Handy–Bessis bounds for a superconducting island with Josephson energy −10 cos φ + 4 cos 3φ

A superconducting island has H = 4n² + V in units of its charging energy e²/2C, with V = −10 cos φ + 4 cos 3φ. The phase φ has period 2π, and n = −i d/dφ counts Cooper pairs, with no cut-off. V has local minima of −9.93 at φ ≈ ±0.827; a local minimum of 6.00 at φ = π; a local maximum of −6.00 at φ = 0; local maxima of 9.93 at φ ≈ ±2.31. Bound the lowest level, E₀.

Bounds, including derived ones, are rounded outwards (lower ones down, upper ones up). Widths come from the printed numbers.

The lowest state has no node, so cₜ = ∫ψ cos tφ dφ are the moments of a positive measure. For a test function h, (H − E)h = R with
  R = −4h″ + (−10 cos φ + 4 cos 3φ − E)h.
At E = E₀, ∫Rψ dφ = 0. Taking h = cos tφ gives
  2cₜ₊₃ − 5cₜ₊₁ + [4t² − E]cₜ − 5cₜ₋₁ + 2cₜ₋₃ = 0
With c₀ = 1, in terms of E, c₁ and c₂,
  c₃ = 0.25E + 2.5c₁
  c₄ = 2.5 − 2c₁ + 0.5Ec₁ + 1.5c₂
  c₅ = 0.625E + 7.75c₁ − 8c₂ + 0.5Ec₂
  c₆ = 5.25 − 4.5E + 0.125E² − 50c₁ + 2.5Ec₁ + 6.25c₂
  c₇ = (−1280 + 55E + 1418c₁ − 272Ec₁ + 4E²c₁ − 1088c₂ + 32Ec₂)/16

Their Toeplitz matrix must be positive. Where that fails, some h has R > 0, which the integral above forbids at E₀. At E = −7,
  h = 9 + 6 cos φ + cos 2φ − cos 3φ
  h″ = −6 cos φ − 4 cos 2φ + 9 cos 3φ
  R = 31 − 27 cos φ + 10 cos 2φ − 12 cos 3φ + 17 cos 4φ + 2 cos 5φ − 2 cos 6φ
R is positive, with minimum 1.2 at φ ≈ ±0.704. As h > 0 too, the local energy E + R/h exceeds E, and E₀ > −7 (Barta).
At E = −5.77,
  h = 1500 + 1500 cos φ + 190 cos 2φ − 120 cos 3φ − 60 cos 4φ − cos 5φ
  h″ = −1500 cos φ − 760 cos 2φ + 1080 cos 3φ + 960 cos 4φ + 25 cos 5φ
  R = 915 − 1035 cos φ + 234.3 cos 2φ + 337.6 cos 3φ − 581.2 cos 4φ + 574.23 cos 5φ − 235 cos 6φ − 120 cos 7φ − 2 cos 8φ
R is positive, with minimum 22 at φ ≈ ±0.834. Also h > 0, so E₀ > −5.77.
At E = −3,
  h = −27 − 40 cos φ − 5 cos 2φ + cos 3φ
  h″ = 40 cos φ + 20 cos 2φ − 9 cos 3φ
  R = 121 + 5 cos φ + 20 cos 2φ − 44 cos 3φ − 85 cos 4φ − 10 cos 5φ + 2 cos 6φ
R is positive, with minimum 9.0 at φ = 0. Here h changes sign at φ ≈ ±2.25. Kept only where h < 0, so that hR < 0, the test function is a trial state of energy below E, so E₀ < −3.
At E = −5.46,
  h = −1170 − 1350 cos φ − 170 cos 2φ + 100 cos 3φ + 50 cos 4φ + cos 5φ
  h″ = 1350 cos φ + 680 cos 2φ − 900 cos 3φ − 800 cos 4φ − 25 cos 5φ
  R = 561.8 − 461 cos φ − 96.2 cos 2φ + 66 cos 3φ + 268 cos 4φ − 484.54 cos 5φ + 195 cos 6φ + 100 cos 7φ + 2 cos 8φ
R is positive, with minimum 19 at φ ≈ ±1.24. Here h < 0, so the local energy E + R/h is below E, and E₀ < −5.46.
The table has the best bounds found as more moments are used, each with an exactly checked h. Diagonalization guides the search for E. The interval's width is relative to the first excitation energy, E₁ − E₀ ≈ 6.22.

moments up to | largest parity block | E₀ | width | seconds
harmonic 4 | 3 | [−8.6, 0.1] | 1.4 | 0.03
harmonic 6 | 4 | [−6.6, −3.9] | 0.43 | 0.03
harmonic 8 | 5 | [−5.73, −5.50] | 0.037 | 0.03
harmonic 10 | 6 | [−5.6177, −5.6122] | 8.8×10⁻⁴ | 0.05
harmonic 12 | 7 | [−5.61531, −5.61457] | 1.2×10⁻⁴ | 0.04
harmonic 14 | 8 | [−5.614949, −5.614935] | 2.3×10⁻⁶ | 0.06
harmonic 16 | 9 | [−5.61494186, −5.61494159] | 4.3×10⁻⁸ | 0.08

Let E* be the lowest level for V = −5 cos φ + 4 cos 3φ. With test functions h,
  R = −4h″ + (−5 cos φ + 4 cos 3φ − E)h
  2cₜ₊₃ − 2.5cₜ₊₁ + [4t² − E]cₜ − 2.5cₜ₋₁ + 2cₜ₋₃ = 0
  c₃ = 0.25E + 1.25c₁
  c₄ = 1.25 − 2c₁ + 0.5Ec₁ + 0.25c₂
  c₅ = (5E + 29c₁ − 128c₂ + 8Ec₂)/16
At E = −2.5,
  h = 38000 + 29000 cos φ − 4000 cos 3φ − 1000 cos 4φ − cos 5φ
  h″ = −29000 cos φ + 36000 cos 3φ + 16000 cos 4φ + 25 cos 5φ
  R = 14500 − 3500 cos φ − 4502 cos 2φ + 500 cos 3φ + 1502.5 cos 4φ + 2397.5 cos 5φ − 7997.5 cos 6φ − 2000 cos 7φ − 2 cos 8φ
R is positive, with minimum 900 at φ = 0. Also h > 0, so E* > −2.5.
At E = −2,
  h = −34500 − 30000 cos φ − 700 cos 2φ + 4000 cos 3φ + 1000 cos 4φ + cos 5φ
  h″ = 30000 cos φ + 2800 cos 2φ − 36000 cos 3φ − 16000 cos 4φ − 25 cos 5φ
  R = 14000 − 5150 cos φ − 7598 cos 2φ + 13250 cos 3φ − 4002.5 cos 4φ − 3798 cos 5φ + 7997.5 cos 6φ + 2000 cos 7φ + 2 cos 8φ
R is positive, with minimum 1200 at φ ≈ ±0.501. Here h < 0, so the local energy E + R/h is below E, and E* < −2.
Moments up to harmonic 16 put E* in [−2.23977074, −2.23977063], and E* − E₀ in [3.37517085, 3.37517123].